# A lower bound for every wave function made of electron pairs in fixed orbitals: 10 electrons in 9 orbitals of 2-azabutadiene with its H5–C1–C2–N dihedral at 180°

2-azabutadiene (C₃H₅N, SMILES C=CN=C, with its heavy atoms numbered from the left), turned about its C1–C2 bond so that the dihedral H5–C1–C2–N is 180° (from 172°). Bond lengths in Å: C1–C2 1.33; C1–H5, C1–H6 1.08. We keep 10 electrons in 9 localized RHF/6-31G orbitals, and freeze the other 20. Filled in the mean field: 1 = σ(C1–C2), 2 = σ(C1–H6), 3 = σ(C1–H5), 4 = sp(N), 5 = π(C1–C2). Empty: 6 = π*(C1–C2), 7 = σ*(C1–H6), 8 = σ*(C1–H5), 9 = σ*(C1–C2). Only h_pp and the Coulomb and exchange integrals are kept, as no others matter below.

H = Σ h_pq E_pq + ½ Σ (pq|rs) (E_pq E_rs − δ_qr E_ps), where E_pq = a†_p↑ a_q↑ + a†_p↓ a_q↓. It is defined by these rounded integrals, in millihartree, with h_pq = h_qp and (pq|rs) = (qp|rs) = (rs|pq). Any others are zero.
h11 = −4739, h22 = −4080, h33 = −4035, h44 = −2955, h55 = −3740, h66 = −3552, h77 = −3199, h88 = −3158, h99 = −3462
(11|11) = 759, (11|22) = 411, (11|33) = 411, (11|44) = 257, (11|55) = 510, (11|66) = 514, (11|77) = 422, (11|88) = 422, (11|99) = 679, (22|22) = 689, (22|33) = 404, (22|44) = 190, (22|55) = 374, (22|66) = 384, (22|77) = 643, (22|88) = 412, (22|99) = 424, (33|33) = 690, (33|44) = 166, (33|55) = 375, (33|66) = 385, (33|77) = 414, (33|88) = 644, (33|99) = 426, (44|44) = 732, (44|55) = 246, (44|66) = 281, (44|77) = 187, (44|88) = 169, (44|99) = 264, (55|55) = 446, (55|66) = 457, (55|77) = 372, (55|88) = 372, (55|99) = 492, (66|66) = 492, (66|77) = 384, (66|88) = 383, (66|99) = 519, (77|77) = 649, (77|88) = 421, (77|99) = 435, (88|88) = 651, (88|99) = 434, (99|99) = 661
(12|12) = 15, (13|13) = 16, (14|14) = 1, (15|15) = 63, (16|16) = 25, (17|17) = 19, (18|18) = 19, (19|19) = 144, (23|23) = 17, (24|24) = 1, (25|25) = 20, (26|26) = 23, (27|27) = 158, (28|28) = 21, (29|29) = 21, (34|34) = 1, (35|35) = 20, (36|36) = 24, (37|37) = 21, (38|38) = 158, (39|39) = 22, (45|45) = 4, (46|46) = 19, (48|48) = 1, (49|49) = 4, (56|56) = 134, (57|57) = 13, (58|58) = 13, (59|59) = 27, (67|67) = 17, (68|68) = 17, (69|69) = 40, (78|78) = 22, (79|79) = 23, (89|89) = 23

Proved bounds are rounded outwards, the gaps between them come from the printed numbers, and a number after “at most” is rounded up. Means, estimates and other approximate numbers below are rounded one at a time, so a list of them can miss its exact total in the last digit, and one that shows as zero may just be small.

Let E be the lowest energy of 10 electrons among states in which each of these orbitals is either empty or doubly occupied (seniority zero). They include perfect pairing, the antisymmetrized geminal power and pair coupled cluster in these orbitals, so a lower bound on E limits the expectation value of H in any of those wave functions.

## Pairs as hard-core bosons

Let b_p = a_p↓ a_p↑ and N_p = b_p†b_p, which is 0 or 1. The b of different orbitals commute, and b_p b_p† = 1 − N_p. On these states
H = Σ_p (2 h_pp + (pp|pp)) N_p + Σ_{p<q} (4 (pp|qq) − 2 K_pq) N_p N_q + Σ_{p<q} K_pq (b_p†b_q + b_q†b_p),
with K_pq = (pq|pq). Count departures from the mean-field state Φ by x_i = 1 − N_i for its filled orbitals and x_a = N_a for its empty ones. Then the first two sums are
D = −22722 + 2553 x1 + 2061 x2 + 2064 x3 + 1756 x4 + 1228 x5 + 1022 x6 + 1981 x7 + 1987 x8 + 2441 x9 + 1614 x1x2 + 1612 x1x3 + 1026 x1x4 + 1914 x1x5 − 2006 x1x6 − 1650 x1x7 − 1650 x1x8 − 2428 x1x9 + 1582 x2x3 + 758 x2x4 + 1456 x2x5 − 1490 x2x6 − 2256 x2x7 − 1606 x2x8 − 1654 x2x9 + 662 x3x4 + 1460 x3x5 − 1492 x3x6 − 1614 x3x7 − 2260 x3x8 − 1660 x3x9 + 976 x4x5 − 1086 x4x6 − 748 x4x7 − 674 x4x8 − 1048 x4x9 − 1560 x5x6 − 1462 x5x7 − 1462 x5x8 − 1914 x5x9 + 1502 x6x7 + 1498 x6x8 + 1996 x6x9 + 1640 x7x8 + 1694 x7x9 + 1690 x8x9

## A trial state

Moving a pair from i to a raises D by some Δ. If that were the only excitation, it would have the amplitude −t, with t = K/(Δ/2 + √(Δ²/4 + K²)), and would lower the energy by K t. These are the main ones. Of the 19 excitations with a nonzero K, we keep only the ten with the largest t.

| i → a | K | Δ | t | K t |
| --- | --- | --- | --- | --- |
| 1 → 6 | 25 | 1569 | 0.016 | 0.4 |
| 1 → 9 | 144 | 2566 | 0.056 | 8.1 |
| 2 → 6 | 23 | 1593 | 0.014 | 0.3 |
| 2 → 7 | 158 | 1786 | 0.088 | 13.9 |
| 3 → 6 | 24 | 1594 | 0.015 | 0.4 |
| 3 → 7 | 21 | 2431 | 0.009 | 0.2 |
| 3 → 8 | 158 | 1791 | 0.0875 | 13.8 |
| 4 → 6 | 19 | 1692 | 0.011 | 0.2 |
| 5 → 6 | 134 | 690 | 0.187 | 25.1 |
| 5 → 9 | 27 | 1755 | 0.015 | 0.4 |

Tuning the amplitudes numerically for the lowest energy gives
ψ = exp(−0.01 b6†b1 − 0.06 b9†b1 − 0.01 b6†b2 − 0.09 b7†b2 − 0.01 b6†b3 − 0.01 b7†b3 − 0.09 b8†b3 − 0.01 b6†b4 − 0.19 b6†b5 − 0.01 b9†b5) Φ.
Summing exactly over its 57 configurations gives ⟨x⟩ ≈ (0.004, 0.008, 0.008, 0.000, 0.035, 0.035, 0.008, 0.008, 0.004). D has the mean −22658.99 and the hops −124.66, both rounded up, so E ≤ −22783.6.

## A nearly linear bound on D

The squares will need a positive multiple of each x, so first get rid of most of D's products. They are large, but they are nearly those of the square of the total charge. With y_i = −x_i and y_a = x_a, the sum Σ y is zero, so we may subtract (Σ λ_p y_p)(Σ y). That takes λ_p + λ_q from the coefficient of each y_p y_q, and λ_p from that of x_p, as x² = x. If every y_p y_q had the same coefficient, taking each λ to be half of it would remove them all. In general we tune the λ numerically for the best final bound, together with the bounds on the products that remain. That tuning allows the square of any combination of the b, or of the b†, and not only the simpler squares in the next section. Tuning the λ, with general squares and nothing rounded, reaches a lower bound of about −22789.3 (computed, not proved). With
λ = (852, 790, 792, −32, 666, 700, 802, 798, 892),
D = −22722 + 1701 x1 + 1271 x2 + 1272 x3 + 1788 x4 + 562 x5 + 322 x6 + 1179 x7 + 1189 x8 + 1549 x9 − 28 x1x2 − 32 x1x3 + 206 x1x4 + 396 x1x5 − 454 x1x6 + 4 x1x7 − 684 x1x9 − 664 x2x7 − 18 x2x8 + 28 x2x9 − 98 x3x4 + 2 x3x5 − 20 x3x7 − 670 x3x8 + 24 x3x9 + 342 x4x5 − 418 x4x6 + 22 x4x7 + 92 x4x8 − 188 x4x9 − 194 x5x6 + 6 x5x7 + 2 x5x8 − 356 x5x9 + 404 x6x9 + 40 x7x8
Keep each positive product k_ia x_i x_a whose filled and empty orbitals are joined by a hop, and drop the other positive products. Bound each negative one by its own x, using x_p (1 − x_q) ≥ 0:
−28 x1x2 ≥ −28 x1, −32 x1x3 ≥ −32 x1, −454 x1x6 ≥ −454 x1, −684 x1x9 ≥ −286 x1 − 398 x9, −664 x2x7 ≥ −664 x7, −18 x2x8 ≥ −18 x8, −98 x3x4 ≥ −98 x4, −20 x3x7 ≥ −20 x7, −670 x3x8 ≥ −670 x8, −418 x4x6 ≥ −418 x4, −188 x4x9 ≥ −188 x4, −194 x5x6 ≥ −194 x5, −356 x5x9 ≥ −356 x9
That leaves
D ≥ −22722 + 901 x1 + 1271 x2 + 1272 x3 + 1084 x4 + 368 x5 + 322 x6 + 495 x7 + 501 x8 + 795 x9 + 4 x1x7 + 28 x2x9 + 24 x3x9 + 92 x4x8 + 6 x5x7 + 2 x5x8

## Squares that vanish to first order

To first order in its amplitudes, a state like ψ is annihilated by B_i = b_i† + Σ_a t_ia b_a† and by B_a = b_a + Σ_i t_ia b_i. Subtract Σ z_p B_p†B_p from H. Subtract the square of b_i†b_a + t_ia too, with the weight k_ia, which uses up a kept product and costs k_ia t_ia². That removes the hop between i and a exactly if t_ia = K_ia/(z_i + z_a + k_ia). The squares of the B also contain z_p x_p + r_p (1 − x_p), where r_p = Σ_q z_q t_pq², which we round up, and the r are what lowers the bound. A hop c between two filled or two empty orbitals becomes a square when |c| (x_p + x_q) is added, so that is taken from the x too. The z should be as large as all this allows. Subtracting μ Σ y trades the filled orbitals' coefficients against the empty ones'. The numerically tuned value μ = −6 leaves room for
z = (813, 1220, 1220, 1072, 280, 281, 459, 465, 731)
B1 = b1† + (25/1094) b6† + (19/1276) b7† + (19/1278) b8† + (144/1544) b9†
B2 = b2† + (23/1501) b6† + (158/1679) b7† + (21/1685) b8† + (21/1979) b9†
B3 = b3† + (24/1501) b6† + (21/1679) b7† + (158/1685) b8† + (22/1975) b9†
B4 = b4† + (19/1353) b6† + (1/1629) b8† + (4/1803) b9†
B5 = b5† + (134/561) b6† + (13/745) b7† + (13/747) b8† + (27/1011) b9†
B6 = b6 + (25/1094) b1 + (23/1501) b2 + (24/1501) b3 + (19/1353) b4 + (134/561) b5
B7 = b7 + (19/1276) b1 + (158/1679) b2 + (21/1679) b3 + (13/745) b5
B8 = b8 + (19/1278) b1 + (21/1685) b2 + (158/1685) b3 + (1/1629) b4 + (13/747) b5
B9 = b9 + (144/1544) b1 + (21/1979) b2 + (22/1975) b3 + (4/1803) b4 + (27/1011) b5

The squares' cross terms also change the hops between two filled or two empty orbitals, to c = K_pq − Σ_s z_s t_ps t_qs. The table below adds up their unrounded sizes for each orbital, and rounds up. The c are about
13.4 for 1–2, 14.4 for 1–3, 0.8 for 1–4, 59.4 for 1–5, 15.8 for 2–3, 0.9 for 2–4, 17.9 for 2–5, 0.9 for 3–4, 17.9 for 3–5, 3.0 for 4–5, 13.6 for 6–7, 13.5 for 6–8, 36.0 for 6–9, 18.9 for 7–8, 20.4 for 7–9, 20.3 for 8–9

| orbital | coefficient of x, with μ | z | r | sizes of its leftover hops | what is left |
| --- | --- | --- | --- | --- | --- |
| 1 | 895 | 813 | 6.71 | 88.1 | 0.61 |
| 2 | 1265 | 1220 | 4.29 | 48.1 | 1.19 |
| 3 | 1266 | 1220 | 4.33 | 49 | 1.33 |
| 4 | 1078 | 1072 | 0.06 | 5.6 | 0.46 |
| 5 | 362 | 280 | 16.84 | 98.2 | 0.64 |
| 6 | 328 | 281 | 17.21 | 63.1 | 1.11 |
| 7 | 501 | 459 | 11.27 | 52.8 | 0.47 |
| 8 | 507 | 465 | 11.19 | 52.7 | 0.49 |
| 9 | 801 | 731 | 7.57 | 76.7 | 0.87 |

No leftover is negative. The terms k t² add up to at most 0.01. Hence E ≥ −22722 − 6.71 − 4.29 − 4.33 − 0.06 − 16.84 − 17.21 − 11.27 − 11.19 − 7.57 − 0.01 = −22801.48.

The lower bound is at most 17.9 below the upper bound. Evaluating each nonnegative part in ψ shows where that slack lies.

| part | slack |
| --- | --- |
| the squares for the filled orbitals | 2.9 |
| the squares for the empty orbitals | 2.5 |
| the squares for the leftover hops | 8.6 |
| the squares of the b_i†b_a + t | 0.0 |
| the products that were dropped or bounded | 3.6 |
| the leftover terms in x, and rounding | 0.1 |
| rounding of the total and of the rows above | 0.2 |

## Putting the other hops to work

A hop K between two filled or two empty orbitals was paid for by the plain square of b_p + b_q or its adjoint, which doesn't vanish on ψ. Use the square of B_p + B_q instead. It pays for part of the main hops as well, and should win back up to about K Σ_s (t_ps + t_qs)².

| hop | K | estimated gain |
| --- | --- | --- |
| 1–2 | 15 | 0.4 |
| 1–3 | 16 | 0.4 |
| 1–4 | 1 | 0.0 |
| 1–5 | 63 | 5.4 |
| 2–3 | 17 | 0.4 |
| 2–4 | 1 | 0.0 |
| 2–5 | 20 | 1.6 |
| 3–4 | 1 | 0.0 |
| 3–5 | 20 | 1.6 |
| 4–5 | 4 | 0.3 |
| 6–7 | 17 | 1.4 |
| 6–8 | 17 | 1.4 |
| 6–9 | 40 | 3.4 |
| 7–8 | 22 | 0.5 |
| 7–9 | 23 | 0.6 |
| 8–9 | 23 | 0.6 |

Do this for 1–2, 1–3, 1–5, 2–3, 2–5, 3–5, 6–7, 6–8, 6–9, 7–8, 7–9 and 8–9, and skip any hop whose estimate is under 5% of the largest. So subtract Σ Z_pq B_p†B_q, where the matrix Z has z on its diagonal and these K off it, and is positive definite. The amplitudes must now solve Σ_j Z_ij t_ja + Σ_b t_ib Z_ba + k_ia t_ia = K_ia, and r_p = Σ t_pq Z_qs t_sp. With μ = −23, take
z = (877, 1246, 1247, 1054, 349, 350, 520, 526, 817)
B1 = b1† + 0.0073 b6† + 0.0105 b7† + 0.0105 b8† + 0.084 b9†
B2 = b2† + 0.0106 b6† + 0.0889 b7† + 0.0095 b8† + 0.008 b9†
B3 = b3† + 0.0112 b6† + 0.0095 b7† + 0.0885 b8† + 0.0084 b9†
B4 = b4† + 0.0135 b6† − 0.0002 b7† + 0.0004 b8† + 0.0018 b9†
B5 = b5† + 0.1894 b6† + 0.0077 b7† + 0.0077 b8† + 0.0115 b9†
B6 = b6 + 0.0073 b1 + 0.0106 b2 + 0.0112 b3 + 0.0135 b4 + 0.1894 b5
B7 = b7 + 0.0105 b1 + 0.0889 b2 + 0.0095 b3 − 0.0002 b4 + 0.0077 b5
B8 = b8 + 0.0105 b1 + 0.0095 b2 + 0.0885 b3 + 0.0004 b4 + 0.0077 b5
B9 = b9 + 0.084 b1 + 0.008 b2 + 0.0084 b3 + 0.0018 b4 + 0.0115 b5

The squares' cross terms also change the hops between two filled or two empty orbitals, to c = K_pq − Z_pq − Σ t_ps Z_su t_uq. The table below adds up their unrounded sizes for each orbital, and rounds up. The c are about
−1.4 for 1–2, −1.4 for 1–3, 0.8 for 1–4, −2.1 for 1–5, −1.2 for 2–3, 0.9 for 2–4, −1.6 for 2–5, 0.9 for 3–4, −1.7 for 3–5, 3.1 for 4–5, −2.4 for 6–7, −2.5 for 6–8, −2.7 for 6–9, −2.4 for 7–8, −2.0 for 7–9, −2.0 for 8–9

| orbital | coefficient of x, with μ | z | r | sizes of its leftover hops | what is left |
| --- | --- | --- | --- | --- | --- |
| 1 | 878 | 877 | 6.04 | 5.7 | 1.34 |
| 2 | 1248 | 1246 | 4.37 | 5.2 | 1.17 |
| 3 | 1249 | 1247 | 4.39 | 5.2 | 1.19 |
| 4 | 1061 | 1054 | 0.07 | 5.7 | 1.37 |
| 5 | 345 | 349 | 13.01 | 8.5 | 0.51 |
| 6 | 345 | 350 | 13.41 | 7.6 | 0.81 |
| 7 | 518 | 520 | 10.18 | 6.9 | 1.28 |
| 8 | 524 | 526 | 10.1 | 7 | 1.1 |
| 9 | 818 | 817 | 6.58 | 6.8 | 0.78 |

No leftover is negative. Rounding the amplitudes leaves hops between filled and empty orbitals whose sizes add up to at most 0.78. The terms k t² add up to at most 0.01. Hence E ≥ −22722 − 6.04 − 4.37 − 4.39 − 0.07 − 13.01 − 13.41 − 10.18 − 10.1 − 6.58 − 0.78 − 0.01 = −22790.94.

The lower bound is at most 7.4 below the upper bound. Evaluating each nonnegative part in ψ shows where that slack lies.

| part | slack |
| --- | --- |
| the squares for the filled orbitals | 1.1 |
| the squares for the empty orbitals | 0.9 |
| the squares for the leftover hops | 0.8 |
| the squares of the b_i†b_a + t | 0.0 |
| the products that were dropped or bounded | 3.6 |
| the leftover terms in x, and rounding | 0.9 |
| rounding of the total and of the rows above | 0.1 |

## Testing a natural-orbital functional

Piris's functional PNOF7 prescribes the means of x_p x_q and b_p†b_q directly, without a wave function. Pair the orbitals as 1–9, 2–7, 3–8 and 5–6, and let φ_p = √(⟨x_p⟩(1 − ⟨x_p⟩)). The two orbitals of a pair are excited together, with ⟨b_i†b_a⟩ = −φ_i. Orbitals of different pairs are excited independently, and yet have ⟨b_p†b_q⟩ = −φ_p φ_q. With ⟨x⟩ = 0.006, 0.011, 0.011 and 0.047 for the pairs, which is near its minimum, and 0 for any other orbital, its energy is about −22795.6. That is below the bound, so no paired state has these means, and some part of the proof must be negative for them.

| part | value for PNOF7 |
| --- | --- |
| the squares for the filled orbitals | −7.2 |
| the squares for the empty orbitals | −5.8 |
| the squares for the leftover hops | 1.8 |
| the squares of the b_i†b_a + t | 0.0 |
| the products that were dropped or bounded | 5.6 |
| the leftover terms in x, and rounding | 1.0 |
| rounding of the total and of the rows above | −0.1 |

## Result

So, rounding outwards, −22791.0 ≤ E ≤ −22783.6 is proved for this Hamiltonian. The window is 7.4 millihartree wide, against the 61.6 by which the upper bound lies below the mean-field determinant. Diagonalizing in floating point gives E ≈ −22784.4, which isn't part of the proof.

# The same method for 10 electrons in 9 orbitals of 2-azabutadiene with its H5–C1–C2–N dihedral at 100°

2-azabutadiene (C₃H₅N, SMILES C=CN=C, with its heavy atoms numbered from the left), turned about its C1–C2 bond so that the dihedral H5–C1–C2–N is 100° (from 172°). Bond lengths in Å: C1–C2 1.33; C1–H5 1.07; C1–H6 1.08. We keep 10 electrons in 9 localized RHF/6-31G orbitals, and freeze the other 20. Filled in the mean field: 1 = σ(C1–C2), 2 = σ(C1–H6), 3 = σ(C1–H5), 4 = sp(N), 5 = π(C1–C2). Empty: 6 = π*(C1–C2), 7 = σ*(C1–H6), 8 = σ*(C1–H5), 9 = σ*(C1–C2). Only h_pp and the Coulomb and exchange integrals are kept, as no others matter below.

H = Σ h_pq E_pq + ½ Σ (pq|rs) (E_pq E_rs − δ_qr E_ps), where E_pq = a†_p↑ a_q↑ + a†_p↓ a_q↓. It is defined by these rounded integrals, in millihartree, with h_pq = h_qp and (pq|rs) = (qp|rs) = (rs|pq). Any others are zero.
h11 = −4731, h22 = −4045, h33 = −4040, h44 = −3017, h55 = −3717, h66 = −3523, h77 = −3189, h88 = −3169, h99 = −3465
(11|11) = 760, (11|22) = 409, (11|33) = 409, (11|44) = 265, (11|55) = 501, (11|66) = 517, (11|77) = 419, (11|88) = 416, (11|99) = 679, (22|22) = 679, (22|33) = 403, (22|44) = 183, (22|55) = 386, (22|66) = 366, (22|77) = 638, (22|88) = 408, (22|99) = 425, (33|33) = 681, (33|44) = 180, (33|55) = 387, (33|66) = 367, (33|77) = 412, (33|88) = 640, (33|99) = 427, (44|44) = 727, (44|55) = 248, (44|66) = 311, (44|77) = 181, (44|88) = 179, (44|99) = 270, (55|55) = 438, (55|66) = 446, (55|77) = 383, (55|88) = 382, (55|99) = 486, (66|66) = 496, (66|77) = 366, (66|88) = 364, (66|99) = 518, (77|77) = 647, (77|88) = 417, (77|99) = 435, (88|88) = 650, (88|99) = 432, (99|99) = 661
(12|12) = 16, (13|13) = 16, (14|14) = 2, (15|15) = 57, (16|16) = 29, (17|17) = 19, (18|18) = 19, (19|19) = 144, (23|23) = 17, (24|24) = 1, (25|25) = 23, (26|26) = 20, (27|27) = 158, (28|28) = 20, (29|29) = 22, (34|34) = 1, (35|35) = 24, (36|36) = 21, (37|37) = 21, (38|38) = 158, (39|39) = 22, (45|45) = 6, (46|46) = 33, (47|47) = 1, (48|48) = 1, (49|49) = 4, (56|56) = 125, (57|57) = 14, (58|58) = 15, (59|59) = 27, (67|67) = 14, (68|68) = 14, (69|69) = 39, (78|78) = 20, (79|79) = 23, (89|89) = 22

Let E be the lowest energy of 10 electrons among states in which each of these orbitals is either empty or doubly occupied (seniority zero).

## Pairs as hard-core bosons

On these states
H = Σ_p (2 h_pp + (pp|pp)) N_p + Σ_{p<q} (4 (pp|qq) − 2 K_pq) N_p N_q + Σ_{p<q} K_pq (b_p†b_q + b_q†b_p),
with K_pq = (pq|pq). Count departures from the mean-field state Φ by x_i = 1 − N_i for its filled orbitals and x_a = N_a for its empty ones. Then the first two sums are
D = −22657 + 2548 x1 + 2001 x2 + 1999 x3 + 1823 x4 + 1128 x5 + 1022 x6 + 1975 x7 + 1986 x8 + 2441 x9 + 1604 x1x2 + 1604 x1x3 + 1056 x1x4 + 1890 x1x5 − 2010 x1x6 − 1638 x1x7 − 1626 x1x8 − 2428 x1x9 + 1578 x2x3 + 730 x2x4 + 1498 x2x5 − 1424 x2x6 − 2236 x2x7 − 1592 x2x8 − 1656 x2x9 + 718 x3x4 + 1500 x3x5 − 1426 x3x6 − 1606 x3x7 − 2244 x3x8 − 1664 x3x9 + 980 x4x5 − 1178 x4x6 − 722 x4x7 − 714 x4x8 − 1072 x4x9 − 1534 x5x6 − 1504 x5x7 − 1498 x5x8 − 1890 x5x9 + 1436 x6x7 + 1428 x6x8 + 1994 x6x9 + 1628 x7x8 + 1694 x7x9 + 1684 x8x9

## A trial state

Of the 20 excitations with a nonzero K, we keep only the ten with the largest t.

| i → a | K | Δ | t | K t |
| --- | --- | --- | --- | --- |
| 1 → 6 | 29 | 1560 | 0.0186 | 0.5 |
| 1 → 9 | 144 | 2561 | 0.056 | 8.1 |
| 2 → 6 | 20 | 1599 | 0.013 | 0.3 |
| 2 → 7 | 158 | 1740 | 0.090 | 14.2 |
| 3 → 6 | 21 | 1595 | 0.013 | 0.3 |
| 3 → 8 | 158 | 1741 | 0.090 | 14.2 |
| 4 → 6 | 33 | 1667 | 0.020 | 0.7 |
| 5 → 6 | 125 | 616 | 0.195 | 24.4 |
| 5 → 8 | 15 | 1616 | 0.009 | 0.1 |
| 5 → 9 | 27 | 1679 | 0.016 | 0.4 |

Tuning the amplitudes numerically for the lowest energy gives
ψ = exp(−0.01 b6†b1 − 0.06 b9†b1 − 0.01 b6†b2 − 0.09 b7†b2 − 0.01 b6†b3 − 0.09 b8†b3 − 0.02 b6†b4 − 0.19 b6†b5 − 0.01 b8†b5 − 0.01 b9†b5) Φ.
Summing exactly over its 60 configurations gives ⟨x⟩ ≈ (0.004, 0.008, 0.008, 0.000, 0.035, 0.035, 0.008, 0.008, 0.004). D has the mean −22596.97 and the hops −122.07, both rounded up, so E ≤ −22719.0.

## A nearly linear bound on D

With y_i = −x_i and y_a = x_a, the sum Σ y is zero, so we may subtract (Σ λ_p y_p)(Σ y). Tuning the λ, with general squares and nothing rounded, reaches a lower bound of about −22724.8 (computed, not proved). With
λ = (836, 788, 790, −58, 710, 636, 802, 792, 892),
D = −22657 + 1712 x1 + 1213 x2 + 1209 x3 + 1881 x4 + 418 x5 + 386 x6 + 1173 x7 + 1194 x8 + 1549 x9 − 20 x1x2 − 22 x1x3 + 278 x1x4 + 344 x1x5 − 538 x1x6 + 2 x1x8 − 700 x1x9 − 646 x2x7 − 12 x2x8 + 24 x2x9 − 14 x3x4 − 14 x3x7 − 662 x3x8 + 18 x3x9 + 328 x4x5 − 600 x4x6 + 22 x4x7 + 20 x4x8 − 238 x4x9 − 188 x5x6 + 8 x5x7 + 4 x5x8 − 288 x5x9 − 2 x6x7 + 466 x6x9 + 34 x7x8
Keep each positive product k_ia x_i x_a whose filled and empty orbitals are joined by a hop, and drop the other positive products. Bound each negative one by its own x, using x_p (1 − x_q) ≥ 0:
−20 x1x2 ≥ −20 x1, −22 x1x3 ≥ −22 x1, −538 x1x6 ≥ −538 x1, −700 x1x9 ≥ −321 x1 − 379 x9, −646 x2x7 ≥ −191 x2 − 455 x7, −12 x2x8 ≥ −6 x2 − 6 x8, −14 x3x4 ≥ −14 x4, −14 x3x7 ≥ −7 x3 − 7 x7, −662 x3x8 ≥ −170 x3 − 492 x8, −600 x4x6 ≥ −600 x4, −238 x4x9 ≥ −238 x4, −188 x5x6 ≥ −188 x5, −288 x5x9 ≥ −288 x9, −2 x6x7 ≥ −2 x7
That leaves
D ≥ −22657 + 811 x1 + 1016 x2 + 1032 x3 + 1029 x4 + 230 x5 + 386 x6 + 709 x7 + 696 x8 + 882 x9 + 2 x1x8 + 24 x2x9 + 18 x3x9 + 22 x4x7 + 20 x4x8 + 8 x5x7 + 4 x5x8

## Squares that vanish to first order

Subtract Σ z_p B_p†B_p from H. Subtract the square of b_i†b_a + t_ia too, with the weight k_ia, which uses up a kept product and costs k_ia t_ia². That removes the hop between i and a exactly if t_ia = K_ia/(z_i + z_a + k_ia). The numerically tuned value μ = 100 leaves room for
z = (833, 1069, 1084, 1120, 246, 246, 570, 558, 714)
B1 = b1† + (29/1079) b6† + (19/1403) b7† + (19/1393) b8† + (144/1547) b9†
B2 = b2† + (20/1315) b6† + (158/1639) b7† + (20/1627) b8† + (22/1807) b9†
B3 = b3† + (21/1330) b6† + (21/1654) b7† + (158/1642) b8† + (22/1816) b9†
B4 = b4† + (33/1366) b6† + (1/1712) b7† + (1/1698) b8† + (4/1834) b9†
B5 = b5† + (125/492) b6† + (14/824) b7† + (15/808) b8† + (27/960) b9†
B6 = b6 + (29/1079) b1 + (20/1315) b2 + (21/1330) b3 + (33/1366) b4 + (125/492) b5
B7 = b7 + (19/1403) b1 + (158/1639) b2 + (21/1654) b3 + (1/1712) b4 + (14/824) b5
B8 = b8 + (19/1393) b1 + (20/1627) b2 + (158/1642) b3 + (1/1698) b4 + (15/808) b5
B9 = b9 + (144/1547) b1 + (22/1807) b2 + (22/1816) b3 + (4/1834) b4 + (27/960) b5

The squares' cross terms also change the hops between two filled or two empty orbitals, to c = K_pq − Σ_s z_s t_ps t_qs. The table below adds up their unrounded sizes for each orbital, and rounds up. The c are about
14.3 for 1–2, 14.3 for 1–3, 1.7 for 1–4, 53.2 for 1–5, 15.5 for 2–3, 0.9 for 2–4, 20.7 for 2–5, 0.9 for 3–4, 21.7 for 3–5, 4.4 for 4–5, 10.8 for 6–7, 10.7 for 6–8, 34.7 for 6–9, 17.2 for 7–8, 20.4 for 7–9, 19.4 for 8–9

| orbital | coefficient of x, with μ | z | r | sizes of its leftover hops | what is left |
| --- | --- | --- | --- | --- | --- |
| 1 | 911 | 833 | 6.58 | 83.4 | 1.18 |
| 2 | 1116 | 1069 | 5.55 | 51.4 | 1.15 |
| 3 | 1132 | 1084 | 5.43 | 52.3 | 1.13 |
| 4 | 1129 | 1120 | 0.15 | 7.9 | 1.25 |
| 5 | 330 | 246 | 16.81 | 100.1 | 0.71 |
| 6 | 286 | 246 | 17.66 | 56.2 | 1.46 |
| 7 | 609 | 570 | 10.34 | 48.5 | 0.84 |
| 8 | 596 | 558 | 10.44 | 47.3 | 1.14 |
| 9 | 782 | 714 | 7.74 | 74.5 | 1.24 |

No leftover is negative. The terms k t² add up to at most 0.02. Hence E ≥ −22657 − 6.58 − 5.55 − 5.43 − 0.15 − 16.81 − 17.66 − 10.34 − 10.44 − 7.74 − 0.02 = −22737.72.

The lower bound is at most 18.8 below the upper bound.

| part | slack |
| --- | --- |
| the squares for the filled orbitals | 3.4 |
| the squares for the empty orbitals | 3.0 |
| the squares for the leftover hops | 8.4 |
| the squares of the b_i†b_a + t | 0.0 |
| the products that were dropped or bounded | 3.6 |
| the leftover terms in x, and rounding | 0.2 |
| rounding of the total and of the rows above | 0.2 |

## Putting the other hops to work

A hop K between two filled or two empty orbitals was paid for by the plain square of b_p + b_q or its adjoint, which doesn't vanish on ψ. Use the square of B_p + B_q instead.

| hop | K | estimated gain |
| --- | --- | --- |
| 1–2 | 16 | 0.4 |
| 1–3 | 16 | 0.4 |
| 1–4 | 2 | 0.0 |
| 1–5 | 57 | 5.4 |
| 2–3 | 17 | 0.4 |
| 2–4 | 1 | 0.0 |
| 2–5 | 23 | 2.0 |
| 3–4 | 1 | 0.0 |
| 3–5 | 24 | 2.1 |
| 4–5 | 6 | 0.5 |
| 6–7 | 14 | 1.2 |
| 6–8 | 14 | 1.3 |
| 6–9 | 39 | 3.8 |
| 7–8 | 20 | 0.5 |
| 7–9 | 23 | 0.6 |
| 8–9 | 22 | 0.6 |

Do this for 1–2, 1–3, 1–5, 2–3, 2–5, 3–5, 4–5, 6–7, 6–8, 6–9, 7–8, 7–9 and 8–9, and skip any hop whose estimate is under 5% of the largest. So subtract Σ Z_pq B_p†B_q, where the matrix Z has z on its diagonal and these K off it, and is positive definite. The amplitudes must now solve Σ_j Z_ij t_ja + Σ_b t_ib Z_ba + k_ia t_ia = K_ia, and r_p = Σ t_pq Z_qs t_sp. With μ = 78, take
z = (887, 1093, 1109, 1101, 313, 313, 633, 620, 803)
B1 = b1† + 0.0116 b6† + 0.0096 b7† + 0.0097 b8† + 0.0841 b9†
B2 = b2† + 0.0095 b6† + 0.0909 b7† + 0.0093 b8† + 0.0091 b9†
B3 = b3† + 0.01 b6† + 0.0097 b7† + 0.0908 b8† + 0.0091 b9†
B4 = b4† + 0.0225 b6† + 0.0003 b7† + 0.0003 b8† + 0.0016 b9†
B5 = b5† + 0.1965 b6† + 0.0083 b7† + 0.0095 b8† + 0.0123 b9†
B6 = b6 + 0.0116 b1 + 0.0095 b2 + 0.01 b3 + 0.0225 b4 + 0.1965 b5
B7 = b7 + 0.0096 b1 + 0.0909 b2 + 0.0097 b3 + 0.0003 b4 + 0.0083 b5
B8 = b8 + 0.0097 b1 + 0.0093 b2 + 0.0908 b3 + 0.0003 b4 + 0.0095 b5
B9 = b9 + 0.0841 b1 + 0.0091 b2 + 0.0091 b3 + 0.0016 b4 + 0.0123 b5

The squares' cross terms also change the hops between two filled or two empty orbitals, to c = K_pq − Z_pq − Σ t_ps Z_su t_uq. The table below adds up their unrounded sizes for each orbital, and rounds up. The c are about
−1.5 for 1–2, −1.5 for 1–3, 1.7 for 1–4, −2.4 for 1–5, −1.4 for 2–3, 0.9 for 2–4, −1.6 for 2–5, 0.9 for 3–4, −1.7 for 3–5, −1.4 for 4–5, −2.3 for 6–7, −2.4 for 6–8, −2.9 for 6–9, −2.2 for 7–8, −2.0 for 7–9, −2.0 for 8–9

| orbital | coefficient of x, with μ | z | r | sizes of its leftover hops | what is left |
| --- | --- | --- | --- | --- | --- |
| 1 | 889 | 887 | 6 | 7.2 | 0.8 |
| 2 | 1094 | 1093 | 5.49 | 5.5 | 0.99 |
| 3 | 1110 | 1109 | 5.38 | 5.5 | 0.88 |
| 4 | 1107 | 1101 | 0.17 | 4.9 | 1.27 |
| 5 | 308 | 313 | 12.61 | 7.2 | 0.41 |
| 6 | 308 | 313 | 13.48 | 7.7 | 0.78 |
| 7 | 631 | 633 | 9.35 | 6.5 | 0.85 |
| 8 | 618 | 620 | 9.47 | 6.7 | 0.77 |
| 9 | 804 | 803 | 6.69 | 7 | 0.69 |

No leftover is negative. Rounding the amplitudes leaves hops between filled and empty orbitals whose sizes add up to at most 0.71. The terms k t² add up to at most 0.01. Hence E ≥ −22657 − 6 − 5.49 − 5.38 − 0.17 − 12.61 − 13.48 − 9.35 − 9.47 − 6.69 − 0.71 − 0.01 = −22726.36.

The lower bound is at most 7.4 below the upper bound.

| part | slack |
| --- | --- |
| the squares for the filled orbitals | 1.2 |
| the squares for the empty orbitals | 1.0 |
| the squares for the leftover hops | 0.7 |
| the squares of the b_i†b_a + t | 0.0 |
| the products that were dropped or bounded | 3.6 |
| the leftover terms in x, and rounding | 0.8 |
| rounding of the total and of the rows above | 0.1 |

## Testing a natural-orbital functional

Piris's functional PNOF7 prescribes the means of x_p x_q and b_p†b_q directly, without a wave function. Pair the orbitals as 1–9, 2–7, 3–8 and 5–6, and let φ_p = √(⟨x_p⟩(1 − ⟨x_p⟩)). With ⟨x⟩ = 0.006, 0.011, 0.011 and 0.051 for the pairs, which is near its minimum, and 0 for any other orbital, its energy is about −22731.2. That is below the bound, so no paired state has these means, and some part of the proof must be negative for them.

| part | value for PNOF7 |
| --- | --- |
| the squares for the filled orbitals | −7.4 |
| the squares for the empty orbitals | −5.6 |
| the squares for the leftover hops | 1.8 |
| the squares of the b_i†b_a + t | 0.0 |
| the products that were dropped or bounded | 5.5 |
| the leftover terms in x, and rounding | 0.9 |

## Result

So, rounding outwards, −22726.4 ≤ E ≤ −22719.0 is proved for this Hamiltonian. The window is 7.4 millihartree wide, against the 62 by which the upper bound lies below the mean-field determinant. Diagonalizing in floating point gives E ≈ −22719.8, which isn't part of the proof.